Ground-state conditions on ⟨X⟩ for the transverse-field Ising antiferromagnet on the square-kagome lattice, J = (0.3, 1), h = 1.2

Spins 1/2 with Pauli matrices X, Y, Z sit on the infinite square-kagome lattice (corner-sharing triangles around squares and octagons). Its 2D cell has six sites (A1, A2, B1 to B4), and B2(0,1) is B2 shifted by (0,1) cells. Each cell's twelve bonds form two symmetry classes:
class 1, J₁ = 0.3: A1–B1, A1–B2(0,1), A1–B3, A1–B4(0,1), A2–B1(−1,0), A2–B2(−1,0), A2–B3, A2–B4 (making a connected net)
class 2, J₂ = 1: B1–B2, B1–B3, B2–B4, B3–B4 (making squares)
H = Σ J ZᵢZⱼ − h Σ Xᵢ counts each bond once, with h = 1.2. Bound x(B), the mean of ⟨X⟩ over the B sites, from both sides, for every periodic state that has the least energy per site, e.

Bounds and ranges are rounded outwards (lower ends down, upper ends up). Widths and percentages come from the printed numbers.

Let z₁, z₂ be the means of ⟨ZZ⟩ over each class and x(A), x(B) those of ⟨X⟩ over each letter's sites. Then e = 0.4 z₁ + (2/3)z₂ − 0.4 x(A) − 0.8 x(B). A ground state is stationary, ⟨[H, O]⟩ = 0 for any local O. It is also stable, ⟨P†[H, P]⟩ ≥ 0, as no local operator P can lower its energy (Bratteli–Kishimoto–Robinson). Both conditions are linear in the state, so they survive averaging over symmetries.

Call B1 site 0 and its neighbours A1, A2(1,0), B2, B3 sites 1 to 4. Then
  [H, Z₀]/2i = 1.2 Y₀
  [H, Y₀]/2i = −1.2 Z₀ − 0.3 X₀Z₁ − 0.3 X₀Z₂ − X₀Z₃ − X₀Z₄
For P = aZ₀ + ibY₀, stability reads a²(1.2 x(B)) + 2ab(1.2) + b²(1.2 x(B) − 0.6 z₁ − 2z₂) ≥ 0 for all real a and b. So x(B) > 0 and, since |⟨ZZ⟩| ≤ 1, the determinant gives 1.2 x(B)² + 2.6 x(B) ≥ 1.2. That alone proves x(B) ≥ 0.390.
Stationarity of Y₀Z₁, with equivalent strings merged, is
  −0.3 x(B) + 1.2 ⟨Y₀Y₁⟩ − 1.2 z₁ − 0.3 ⟨X₀Z₁Z₂⟩ − ⟨X₀Z₁Z₃⟩ − ⟨X₀Z₁Z₄⟩ = 0.

Any state bounds e from above. These repeat a unit along the given cell vectors, perhaps with commuting or disjoint gates on top, so that interval arithmetic can evaluate them on the infinite lattice.
optimized unit | repeated by | e ≤
six unentangled spins | (1,0) (0,1) | −1.3066
six spins with 12 commuting gates exp(−iθSᶻSᶻ), one a bond, in local axes | (1,0) (0,1) | −1.3379
one 13-site and one 11-site cluster | (1,0) (0,4) | −1.3708
one 12-site cluster joined by three 4-site gates | (1,0) (0,2) | −1.3741

The matrix ⟨P†Q⟩ over any list of operators is positive semidefinite in every state. A ground state averaged over symmetries keeps its energy, so entries can be equated under translations and 8 point operations, and many vanish or coincide by spin symmetries and time reversal. Optimizing over the remaining entries, or moments, is a semidefinite program, whose dual certificate is verified in interval arithmetic. Lists are centred on A1 and B1, with 1 included, and reach is the sum of an operator's sites' distances from the centre, in bonds. This positivity uses X, Y, Z to reach 2 (39+36); H's own bond strings to reach 4 (20+18); other Pauli strings on bonds to reach 2 (48+48); products of spins two steps apart to reach 2 (108+99). Stability uses X, Y, Z to reach 2 (39+36); bond strings to reach 1 (36+36). The equations come from those short products O of two listed operators whose commutator needs no new moment. Each row minimizes and maximizes x(B), and also e where no trial energy is assumed.
row | constraints | moments | equations | x(B) | width, of the possible 2 | e | seconds for x(B)
1 | positivity, and e at most the unentangled state's | 1049 | 0 | 0.428 to 0.969 | 27% | ≥ −1.3744 | 3
2 | positivity, and e at most the best trial state's | 1049 | 0 | 0.749 to 0.783 | 1.7% | ≥ −1.3744 | 3
3 | positivity and stationarity, with no trial state | 1049 | 37 | −0.783 to 0.777 | 78% | −1.3744 to 1.4501 | 2
4 | row 3, and stability for P on one site | 1049 | 37 | 0.585 to 0.768 | 9.2% | −1.3744 to −1.2407 | 3
5 | row 3, and stability for sums of one-site operators | 1118 | 60 | 0.615 to 0.767 | 7.6% | −1.3744 to −1.2979 | 4
6 | row 5, with bond strings in those sums | 1290 | 128 | 0.740 to 0.767 | 1.4% | −1.3744 to −1.3670 | 7
7 | row 6 without stationarity | 1290 | 0 | 0.731 to 0.783 | 2.6% | −1.3744 to −1.3630 | 5
8 | row 6, and e at most the best trial state's | 1290 | 128 | 0.765 to 0.767 | 0.10% | ≥ −1.3744 | 4
9 | row 8 with longer lists | 3228 | 318 | 0.765 to 0.767 | 0.10% | ≥ −1.3743 | 52

Row 9 takes X, Y, Z to reach 3 (69+72); three-spin products to reach 2 (162+162) for positivity and X, Y, Z to reach 3 (69+72) for stability. The trial energy alone (row 2) leaves a window of 0.034, stability and stationarity alone (row 6) leave 0.027, and together (row 8) they leave 0.002. With no wavefunction at all, the conditions prove e ≤ −1.3670, which beats the unentangled state but not the best one.

The rows' certificates aren't printed. Row 9 gives the best lower bound on e, and a trial state the best upper one. So −1.3743 ≤ e ≤ −1.3741. Diagonalizing 12 sites with periods (1,1) (1,−1) gives an uncertified −1.3743.
The result is 0.765 ≤ x(B) ≤ 0.767, from row 8. The unentangled state has 0.600, which is ruled out, and the best trial state has 0.766. Row 8 also bounds other symmetry-averaged means:
mean | proved range
z₁ | −0.047 to −0.045
z₂ | −0.521 to −0.518
x(A) | 0.990 to 0.992
ZZ on A1–B2 (2 steps apart) | 0.009 to 0.013
ZZ on A1–A2 (2 steps apart) | 0.003 to 0.008
ZZ on A1–B1(−1,0) (3 steps apart) | −0.030 to 0.030

At other fields, row 6 needs no trial state to give:
h | x(B) | e | width of e's range, relative to its lower end
0.45 | 0.240 to 0.272 | −0.8546 to −0.8494 | 0.61%
0.7 | 0.389 to 0.464 | −0.9984 to −0.9879 | 1.1%
0.95 | 0.562 to 0.642 | −1.1737 to −1.1582 | 1.3%
1.45 | 0.840 to 0.844 | −1.5917 to −1.5903 | 0.088%
1.7 | 0.888 to 0.890 | −1.8191 to −1.8185 | 0.033%
2.2 | 0.937 to 0.938 | −2.2903 to −2.2901 | 0.0087%